Which occupied and virtual blocks of T1 and T2 matter: 12 electrons in 8 orbitals of chloramine with its N–Cl bond stretched to 2.25 Å

Chloramine (ClH₂N, SMILES NCl), with its N–Cl bond stretched from 1.75 to 2.25 Å. Its heavy atoms lie in the xy plane. Bond lengths in Å: N–H4 1.02. We keep 12 electrons in 8 localized RHF/def2-SVP orbitals, and freeze the other 14. Filled in the mean field: 1 = s(Cl), 2 = σ(N–H4), 3 = σ(N–Cl), 4 = sp(N), 5 = pz(Cl), 6 = p(Cl). Empty: 7 = σ*(N–Cl), 8 = σ*(N–H4).

H = Σ h_pq E_pq + ½ Σ (pq|rs)(E_pq E_rs − δ_qr E_ps), where E_pq = a_p†a_q + b_p†b_q, and a and b annihilate up and down electrons. Our bounds are for this finite model, defined by these rounded integrals, with h_pq = h_qp, (pq|rs) = (qp|rs) = (rs|pq) and all others zero. Repulsion integrals under 10 were replaced by their mean field. All energies are in millihartree.
h11 = −5050, h22 = −4641, h33 = −4691, h44 = −4448, h55 = −4437, h66 = −4439, h77 = −4540, h88 = −3454, h12 = −8, h13 = −261, h14 = −12, h17 = 174, h23 = −132, h24 = −190, h25 = 14, h26 = 5, h27 = −113, h28 = −541, h34 = −105, h36 = 2, h37 = 27, h38 = −25, h46 = −25, h47 = −153, h48 = −42
(11|11) = 591, (11|22) = 200, (11|33) = 399, (11|44) = 212, (11|55) = 530, (11|66) = 531, (11|77) = 357, (11|88) = 190, (22|22) = 789, (22|33) = 368, (22|44) = 528, (22|55) = 207, (22|66) = 206, (22|77) = 459, (22|88) = 679, (33|33) = 469, (33|44) = 393, (33|55) = 383, (33|66) = 383, (33|77) = 457, (33|88) = 337, (44|44) = 767, (44|55) = 219, (44|66) = 220, (44|77) = 502, (44|88) = 493, (55|55) = 533, (55|66) = 474, (55|77) = 340, (55|88) = 198, (66|66) = 534, (66|77) = 340, (66|88) = 197, (77|77) = 518, (77|88) = 418, (88|88) = 655
(13|13) = 54, (15|15) = 114, (16|16) = 114, (17|17) = 47, (23|23) = 19, (24|24) = 32, (27|27) = 32, (28|28) = 165, (34|34) = 24, (35|35) = 19, (36|36) = 19, (37|37) = 161, (38|38) = 10, (47|47) = 46, (48|48) = 32, (56|56) = 30, (57|57) = 14, (67|67) = 14, (78|78) = 20
(11|13) = −18, (11|17) = 19, (11|23) = 10, (11|27) = 12, (11|28) = 16, (11|37) = −139, (11|47) = 21, (22|13) = 21, (22|17) = −32, (22|24) = 15, (22|28) = 60, (22|37) = 163, (22|38) = 18, (22|47) = −13, (22|48) = 35, (33|13) = 44, (33|17) = −40, (33|23) = 21, (33|27) = 20, (33|28) = 65, (33|34) = 22, (33|47) = 28, (44|13) = 24, (44|17) = −35, (44|24) = 35, (44|28) = 138, (44|34) = 10, (44|37) = 179, (44|48) = −11, (44|78) = −23, (55|13) = 10, (55|23) = 11, (55|27) = 12, (55|28) = 16, (55|37) = −114, (55|47) = 20, (66|13) = 10, (66|23) = 11, (66|27) = 12, (66|28) = 16, (66|37) = −115, (66|47) = 20, (77|13) = 25, (77|17) = −31, (77|23) = 14, (77|24) = 12, (77|27) = 13, (77|28) = 111, (77|34) = 15, (77|37) = 83, (77|47) = 19, (88|13) = 19, (88|17) = −28, (88|37) = 143, (88|38) = 16, (88|48) = 28
(13|17) = −50, (15|35) = 11, (15|57) = −10, (16|36) = 11, (16|67) = −10, (17|37) = −10, (23|27) = 24, (23|28) = 10, (23|47) = 13, (23|78) = 15, (24|28) = 17, (24|48) = 22, (27|34) = 12, (27|38) = 13, (27|47) = 18, (27|78) = 22, (28|37) = 59, (28|48) = −13, (34|47) = 32, (35|57) = −16, (36|67) = −16, (38|78) = 13, (47|78) = 10

We want the energy E of the lowest singlet to within 0.7, using only some blocks of the three-index conditions. A block takes each factor from one class of the mean field's orbitals: occupied (o), {1,2,3,4,5,6}; virtual (v), {7,8}. The variational 2-RDM (two-electron reduced density matrix) lower bound, or bootstrap, is a semidefinite program. Its unknowns are the one- and two-body moments (expectation values), and it minimizes ⟨H⟩ under conditions that the true state meets. The moments that it finds, the minimizer, need not be those of any state. They can be taken real, and averaged over spin rotations. We start with the sum rules ⟨N⟩ = 12, ⟨E_pq N⟩ = 12⟨E_pq⟩ and ⟨S²⟩ = 0, and with ⟨O†O⟩ ≥ 0 for every O that removes two electrons (the P condition), adds two (Q) or moves one (G). At each step we try further conditions, shortlist them, and from that list keep the cheapest that meets the target, or else the cheapest that gains at least half as much as the best. A new block can be a matrix of its own, or share one with other blocks, which adds the entries between them. If it joins the last matrix that we kept, we count only the rise in cost.

For orbital 1, say, α1 = a1†a1, β1 = b1†b1, α1′ = 1 − α1, n1 = E11, m1 = 2 − n1, S1 is its spin, and z1 and d1 project on zero and double occupation. A configuration lists the number of electrons in each orbital. The upper bound comes from a truncated configuration-interaction (CI) trial state, here multireference CISD (up to two electrons moved from 22222200 or 22022220), at −31637.53. Its main configurations, with their weights rounded down, are 22222200 90.3%, 22022220 6.7%, 20222202 0.68%, 22122210 0.42%, 22112220 0.41%, 21122211 0.33%. We build several such states with the help of full CI, which is affordable here, and pick one with a small error. Full CI also guides the search, by showing how much is left to gain. Numbers are computed in floating point unless they are called proved. Proved bounds are rounded outwards. Unproved energies and gains can be off by 1 in their last digit, as we round them so that they add up. Working uses the printed numbers, an expectation value given without working uses the unrounded moments, and a 0 may be a small number rounded.

Step 1. P, Q and G give −31641.37, which leaves a gap of 3.84. We show a few of the moments, rounded, in units of 10⁻⁴. We mostly pick ones that differ a lot from the trial state's, or that a test below depends on.
moment | meaning | trial state | minimizer
m2m3 | holes in σ(N–H4) times holes in σ(N–Cl) | 65 | 131
m2n7 | holes in σ(N–H4) times electrons in σ*(N–Cl) | 76 | 182
m2n8 | holes in σ(N–H4) times electrons in σ*(N–H4) | 353 | 437
n7n8 | electrons in σ*(N–Cl) times electrons in σ*(N–H4) | 72 | 203
E42² | a pair from σ(N–H4) to sp(N) | 47 | 89
E82² | a pair from σ(N–H4) to σ*(N–H4) | −1709 | −1893
E82E73 | electrons from σ(N–H4) to σ*(N–H4) and from σ(N–Cl) to σ*(N–Cl) | −894 | −1039
Against the trial state, the minimizer changes the terms of H that move no electrons by +5.9. Among the others, it saves most on moving a pair from σ(N–H4) to σ*(N–H4) (−3.0), then two electrons from σ(N–H4) and σ(N–Cl) to σ*(N–Cl) and σ*(N–H4) (−2.1).

To find the numbered tests, we scan thousands of simple three-index inequalities at the minimizer, and pick a few that it breaks, favouring short ones with a large estimated gain.

Erdahl's T1 condition is ⟨O†O + OO†⟩ ≥ 0 for any sum O of products of three annihilators. The three-body terms cancel.
(1) This tests the amplitude for moving a pair from σ(N–H4) to sp(N) with the T1 operators u = a2b2a8, v = a4b4a8 and w = a2b2a7, writing (u,v) for ⟨u†v + vu†⟩.
(u,u) = ⟨α2β2α8 + α2′β2′α8′⟩ = ⟨½ n8 + z2 − ½ m2n8⟩ = ½(253) + 97 − ½(437) = 5
(v,v) = ⟨α4β4α8 + α4′β4′α8′⟩ = ⟨½ n8 + z4 − ½ m4n8⟩ = ½(253) + 40 − ½(80) = 126.5
(w,w) = ⟨α2β2α7 + α2′β2′α7′⟩ = ⟨½ n7 + z2 − ½ m2n7⟩ = ½(1743) + 97 − ½(182) = 877.5
(u,v) = ⟨a4†b4†b2a2⟩ = ⟨½ E42²⟩ = ½(89) = 44.5
(u,w) = ⟨a8†a7 − a8†a7α2′ − a8†a7β2′⟩ = ⟨½ E87 − ½ E87m2⟩ = ½(72) − ½(0) = 36
(v,w) = 0
For O = 17u − 5v − w, (O,O) = 289(5) + 25(126.5) + 877.5 − 170(44.5) − 34(36) + 10(0) = −3304, which is impossible. The trial state gives 1038.

T2 is like T1, but for products of a creator followed by two annihilators.
(2) This tests the amplitude for moving two electrons from σ(N–H4) and σ*(N–Cl) to σ(N–Cl) and σ*(N–H4) with the T2 operators u = E38a2, v = E32a8 and w = E78a8.
(u,u) = ⟨m2 − ½ m2m3 − ½ m2n8 + ½ m3n8 − 2 S3·S8⟩ = 234 − ½(131) − ½(437) + ½(145) − 2(16) = −9.5, which is already impossible
(v,v) = ⟨m2 − ½ m2m3 − ½ m2n8 + ½ m3n8 − 2 S2·S3⟩ = 234 − ½(131) − ½(437) + ½(145) − 2(−21) = 64.5
(w,w) = ⟨½ n7 + d8 − ½ n7n8⟩ = ½(1743) + 110 − ½(203) = 880
(u,v) = ⟨−½ m2 + ¼ m2m3 + ¼ m2n8 − ¼ m3n8 + S2·S3 − S2·S8 + S3·S8⟩ = −½(234) + ¼(131) + ¼(437) − ¼(145) + (−21) − (−21) + 16 = 4.75
(u,w) = ⟨−½ E32E87 − ½ E82E37⟩ = −½(−489) − ½(371) = 59
(v,w) = ⟨½ E32E87⟩ = ½(−489) = −244.5
For O = 4u − 3v − w, (O,O) = 16(−9.5) + 9(64.5) + 880 − 24(4.75) − 8(59) + 6(−244.5) = −744.5, which is impossible. The trial state gives 603.

A condition's cost is its number of Lagrange multipliers: one for an equation or inequality, and r(r + 1)/2 for each spin block with r rows, which makes 6304 for P, Q and G. Its least eigenvalue is that of its matrix at the current minimizer, in the moments' units, with a row for each distinct product of operators. Its gain is the rise in the bound when we add it and solve again.
condition | cost | least eigenvalue | gain
T1 on ooo | 2695 | 9038 | 0.00
T1 on oov | 3093 | −18 | 0.73
T1 on ovv | 321 | −11 | 0.06
T1 on vvv | 3 | 9050 | 0.00
T2 on o†oo | 27531 | −2.9 | 0.01
T2 on o†ov | 13068 | −25 | 1.04
T2 on o†vv | 321 | 9031 | 0.00
T2 on v†oo | 3093 | 9019 | 0.00
T2 on v†ov | 1476 | −23 | 0.59
T2 on v†vv | 39 | 1.8 | 0.00
We keep T2 on v†ov, and the gap falls to 3.25.

Step 2.
moment | meaning | trial state | minimizer
z2 | σ(N–H4) empty | 77 | 94
m2n7 | holes in σ(N–H4) times electrons in σ*(N–Cl) | 76 | 186
m2n8 | holes in σ(N–H4) times electrons in σ*(N–H4) | 353 | 423
n7n8 | electrons in σ*(N–Cl) times electrons in σ*(N–H4) | 72 | 207
E82² | a pair from σ(N–H4) to σ*(N–H4) | −1709 | −1845

(3) This tests the amplitude for moving two electrons from σ(N–H4) and σ*(N–Cl) to σ(N–Cl) and σ*(N–H4) with the T2 operators u = b2†a2a8, v = b2†a3a7 and w = b3†a2a7.
(u,u) = ⟨α2β2′α8 + α2′β2α8′⟩ = ⟨½ m2 − z2 + ⅔ S2·S8⟩ = 6
(v,v) = ⟨β2′α3α7 + β2α3′α7′⟩ = ⟨½ m3 − ¼ m2m3 + ¼ m2n7 − ¼ m3n7 + ⅓ S2·S3 + ⅓ S2·S7 + ⅓ S3·S7⟩ = 15
(w,w) = ⟨α2β3′α7 + α2′β3α7′⟩ = ⟨½ m2 − ¼ m2m3 − ¼ m2n7 + ¼ m3n7 + ⅓ S2·S3 + ⅓ S2·S7 + ⅓ S3·S7⟩ = 776
(u,v) = ⟨a2†a8†a7a3⟩ = ⟨⅙ E23E87 − ⅙ E83E27⟩ = −1
(u,w) = ⟨−a8†b3†b2a7⟩ = ⟨−⅓ E32E87 − ⅙ E82E37⟩ = 86
(v,w) = ⟨−a3†b3†b2a2⟩ = ⟨−½ E32²⟩ = −67
For O = 7u − 3v − w, (O,O) = 49(6) + 9(15) + 776 − 42(−1) − 14(86) + 6(−67) = −359, which is impossible. The trial state gives 319.

(4) This tests the amplitude for moving a pair from σ(N–H4) to sp(N) with the T1 operators u = a2b2a8, v = a2a8b8 and w = a4b4a8.
(u,u) = ⟨α2β2α8 + α2′β2′α8′⟩ = ⟨½ n8 + z2 − ½ m2n8⟩ = ½(256) + 94 − ½(423) = 10.5
(v,v) = ⟨α2α8β8 + α2′α8′β8′⟩ = ⟨½ m2 + d8 − ½ m2n8⟩ = ½(227) + 103 − ½(423) = 5
(w,w) = ⟨α4β4α8 + α4′β4′α8′⟩ = ⟨½ n8 + z4 − ½ m4n8⟩ = ½(256) + 43 − ½(91) = 125.5
(u,v) = ⟨b8†b2α2′ − b8†b2α8⟩ = ⟨−½ E82n8 + ½ E82m2⟩ = −½(40) + ½(32) = −4
(u,w) = ⟨a4†b4†b2a2⟩ = ⟨½ E42²⟩ = ½(90) = 45
(v,w) = ⟨−a2†b8†b4a4⟩ = ⟨−½ E24E84⟩ = −½(−12) = 6
For O = 3u + v − w, (O,O) = 9(10.5) + 5 + 125.5 + 6(−4) − 6(45) − 2(6) = −81, which is impossible. The trial state gives 47.

From here on we list a block on its own only if its least eigenvalue is negative, and among the six lowest for single blocks. We try only a few shared matrices: up to five that add a block to the last matrix that we kept and, from step 3, up to two that pair new blocks of the other type, T1 or T2. Where there are more to choose from, we compare their least eigenvalues, and favour low ones. We solve with 14 conditions, and list 9.
condition | cost | least eigenvalue | gain
T1 on oov | 3093 | −8.4 | 0.19
T1 on ovv | 321 | −3.3 | 0.02
T2 on o†oo | 27531 | −0.29 | 0.00
T2 on o†ov | 13068 | −15 | 0.56
T2 on v†ov and o†oo in one matrix | 40059 | −19 | 1.10
T2 on v†ov and o†ov in one matrix | 21708 | −23 | 1.29
T2 on v†ov and o†vv in one matrix | 1617 | −12 | 0.37
T2 on v†ov and v†oo in one matrix | 7269 | −9.2 | 0.11
T2 on v†ov and v†vv in one matrix | 471 | −9.4 | 0.09
We keep T2 on v†ov and o†ov in one matrix, and the gap falls to 1.96.

Step 3.
moment | meaning | trial state | minimizer
m2n7 | holes in σ(N–H4) times electrons in σ*(N–Cl) | 76 | 175
m2n8 | holes in σ(N–H4) times electrons in σ*(N–H4) | 353 | 393
n7n8 | electrons in σ*(N–Cl) times electrons in σ*(N–H4) | 72 | 196
E42² | a pair from σ(N–H4) to sp(N) | 47 | 61
E72E83 | electrons from σ(N–H4) to σ*(N–Cl) and from σ(N–Cl) to σ*(N–H4) | −137 | −282

(5) This tests the amplitude for moving a pair from σ(N–H4) to sp(N) with the T1 operators u = a2b2a8, v = b2a4a8 and w = a4b4a8.
(u,u) = ⟨α2β2α8 + α2′β2′α8′⟩ = ⟨½ n8 + z2 − ½ m2n8⟩ = 7
(v,v) = ⟨β2α4α8 + β2′α4′α8′⟩ = ⟨½ n8 + ¼ m2m4 − ¼ m2n8 − ¼ m4n8 − ⅓ S2·S4 − ⅓ S2·S8 + ⅓ S4·S8⟩ = 21
(w,w) = ⟨α4β4α8 + α4′β4′α8′⟩ = ⟨½ n8 + z4 − ½ m4n8⟩ = 120
(u,v) = ⟨a4†a2β2′ − a4†a2α8⟩ = ⟨½ E42m2 − ⅙ E42n8 + ⅙ E82E48⟩ = −9
(u,w) = ⟨a4†b4†b2a2⟩ = ⟨½ E42²⟩ = 31
(v,w) = ⟨b4†b2α4′ − b4†b2α8⟩ = ⟨½ m4E42 − ⅓ E42n8 − ⅙ E82E48⟩ = −19
For O = 5u + v − w, (O,O) = 25(7) + 21 + 120 + 10(−9) − 10(31) − 2(−19) = −46, which is impossible. The trial state gives 69.

We solve with 14 conditions, and list 7.
condition | cost | least eigenvalue | gain
T1 on oov | 3093 | −4.0 | 0.08
T2 on v†ov, o†ov and o†oo in one matrix | 77643 | −8.3 | 0.72
T2 on v†ov, o†ov and o†vv in one matrix | 5505 | −12 | 0.48
T2 on v†ov, o†ov and v†oo in one matrix | 19797 | −13 | 0.87
T2 on v†ov, o†ov and v†vv in one matrix | 1767 | −3.6 | 0.09
T1 on oov and ovv in one matrix | 5322 | −5.9 | 0.15
T1 on ooo and oov in one matrix | 11428 | −5.2 | 0.12
We keep T2 on v†ov, o†ov and o†vv in one matrix, and the gap falls to 1.48.

Step 4.
moment | meaning | trial state | minimizer
m4 | holes in sp(N) | 120 | 152
n7 | electrons in σ*(N–Cl) | 1666 | 1739
n7n8 | electrons in σ*(N–Cl) times electrons in σ*(N–H4) | 72 | 132
E73 | an electron from σ(N–Cl) to σ*(N–Cl) | 641 | 702
E82² | a pair from σ(N–H4) to σ*(N–H4) | −1709 | −1787
Against the trial state, the minimizer changes the terms of H that move no electrons by +4.16. Among the others, it saves most on moving a pair from σ(N–H4) to σ*(N–H4) (−1.29), then an electron from σ(N–Cl) to σ*(N–Cl) (−0.89), then two electrons from σ(N–H4) and σ(N–Cl) to σ*(N–Cl) and σ*(N–H4) (−0.65).

We solve with 12 conditions, and list 6.
condition | cost | least eigenvalue | gain
T1 on oov | 3093 | −1.3 | 0.01
T2 on v†ov, o†ov, o†vv and o†oo in one matrix | 83367 | −12 | 0.82
T2 on v†ov, o†ov, o†vv and v†oo in one matrix | 21705 | −11 | 0.62
T2 on v†ov, o†ov, o†vv and v†vv in one matrix | 1971 | −2.7 | 0.07
T1 on ooo and ovv in one matrix | 4816 | −4.3 | 0.08
T1 on oov and ovv in one matrix | 5322 | −3.5 | 0.05
We keep T2 on v†ov, o†ov, o†vv and o†oo in one matrix, and the gap falls to 0.66.

T2′ extends T2 by letting each of its two squares add its own single annihilators, on any of the same orbitals, to O.
These four additions cost 112056, and meet the target. For comparison, P, Q and G would leave 2.10 with all of T1 at a cost of 15792, or 0.54 with all of T2′ at a cost of 164856.

For the conditions that we kept, the Lagrange multipliers write H as a constant plus terms with nonnegative expectation values (a sum-of-squares certificate, too long to print). Rounding them and the trial state, checking in exact arithmetic and rounding the result outwards proves −31638.20 ≤ E ≤ −31637.53.
Evaluating the certificate in the trial state shows where the remaining gap is, rounded so as to add up: 0.07 in P, 0.05 in Q, 0.19 in G and 0.35 in T2 on v†ov, o†ov, o†vv and o†oo in one matrix. Full CI gives −31638.03, so 0.50 of the gap is the trial state's own error.